Quantum free energy of a well with a radial sextic term at T = 1/3

With ħ and Boltzmann's constant 1, H = (p_x² + p_y²)/2 + V on the whole plane, and V = −2x² + (1/2)y² + (1/2)(x² + y²)³. Bound F = −T ln Z, where Z = tr e^(−H/T).

Bounds are rounded outwards (lower ones down, upper ones up), and the gaps between them come from the printed numbers, unless stated otherwise.

Expanded, V = (1/2)x⁶ + (3/2)x⁴y² + (3/2)x²y⁴ + (1/2)y⁶ − 2x² + (1/2)y².

Take a Gaussian state centred at 0 with covariances [1/3, 0; 0, 2/9] in position and [11/14, 0; 0, 8/7] in momentum. By Wick, ⟨x⁶⟩ = 5/9, ⟨x⁴y²⟩ = 2/27, ⟨x²y⁴⟩ = 4/81, ⟨y⁶⟩ = 40/243, ⟨x²⟩ = 1/3 and ⟨y²⟩ = 2/9, so ⟨H⟩ = 27/28 + 5/18 + 1/9 + 2/27 + 20/243 − 2/3 + 1/9 = 6491/6804. The covariances' product has eigenvalues (n + ½)² = 16/63, 11/42, and those Bose occupations give the entropy S = Σ[(n + 1)ln(n + 1) − n ln n] ≈ 0.0899. Any state has ⟨H⟩ − TS ≥ F (Gibbs–Bogoliubov), so F ≤ 0.9241.

Oscillator states |n,m⟩ of frequencies 8/5 and 12/5 have ⟨H⟩ ≈ 0.30518n³ + 0.36621n²m + 0.24414nm² + 0.090422m³ + 0.64087n² + 0.61035nm + 0.25770m² + 0.46553n + 1.8944m + 0.92845, whose lowest values are 0.928, 2.340, 3.171, 5.803, 6.471, 6.864. By Peierls's inequality their Boltzmann factors sum to at most Z, so all those with n, m ≤ 17 together give F ≤ 0.9233.

From below, V = (13/54)x² + (74/27)y² − 1331/729 + P with P = ((1/2)x² + (1/2)y² + 11/9)(x² + y² − 11/9)² ≥ 0. Dropping P lowers every level, and leaves a harmonic well with floor −1331/729 and ω² = 13/27, 148/27. The floor plus Σ T ln(2 sinh(ω/2T)), about −1.8258 + 0.3025 + 1.1703, gives F ≥ −0.3530.

Golden–Thompson, tr e^(A+B) ≤ tr e^A e^B, puts F above its classical value: Z ≤ (T/2π) ∫e^(−V/T). The first factor is 0.05305, and interval arithmetic puts the integral at most 53.862, so F ≥ −0.3500.

Jensen's inequality for paths about their centroid (Feynman–Hibbs) smears V with variance 1/(12T) = 1/4 into (1/2)x⁶ + (3/2)x⁴y² + (3/2)x²y⁴ + (1/2)y⁶ + (9/4)x⁴ + (9/2)x²y² + (9/4)y⁴ + (1/4)x² + (11/4)y². The same formula then bounds Z from below, with an integral of at least 0.5484, so F ≤ 1.1791.

Another split, picked for its gap in a larger basis, is V = (73/24)x² + (133/24)y² − 1331/216 + P with P = ((1/2)x² + (1/2)y² + 11/6)(x² + y² − 11/6)². Now keep P, and let Π project on the harmonic well's states of few quanta. The levels of ΠHΠ bound F from above. Replacing P by the smaller PΠ(ΠPΠ)⁻¹ΠP (Bazley–Fox) bounds it from below, and changes only finitely many harmonic levels, so the rest sum exactly. Gaps are relative to the estimated mean energy above V's minimum, Δ ≈ 2.32.
quanta | states | F ≥ | F ≤ | gap/Δ | time
1 | 3 | 0.333 | 1.236 | 39% | 0.01 s
2 | 6 | 0.666 | 0.769 | 4.4% | 0.01 s
4 | 15 | 0.703 | 0.756 | 2.3% | 0.01 s
6 | 28 | 0.712 | 0.725 | 0.56% | 0.01 s
8 | 45 | 0.7164 | 0.7196 | 0.14% | 0.02 s
12 | 91 | 0.71710 | 0.71753 | 0.019% | 0.06 s
16 | 153 | 0.717263 | 0.717328 | 0.0028% | 0.1 s
22 | 276 | 0.7172772 | 0.7172811 | 0.00017% | 0.4 s
With 28 states the first levels lie in [0.72, 0.75], [1.72, 1.77], [2.92, 2.95], [3.86, 3.96], [4.37, 4.42], [5.72, 5.76]. With the first split, 45 states would leave an unrounded gap of 13% of Δ.

These are the bounds on F over a range of temperatures, with each simple method's parameters chosen anew.
T | harmonic: F ≥ | classical: F ≥ | 276 states | Gaussian: F ≤ | Peierls: F ≤ | Hibbs: F ≤
2/3 | −0.592 | −0.157 | [0.573, 0.574] | 0.849 | 0.826 | 0.736
1/3 | −0.353 | −0.350 | [0.717, 0.718] | 0.925 | 0.924 | 1.180
1/6 | −0.298 | −0.702 | [0.733, 0.734] | 0.928 | 0.927 | 3.317
1/12 | −0.292 | −1.003 | [0.733, 0.734] | 0.928 | 0.926 | 23.269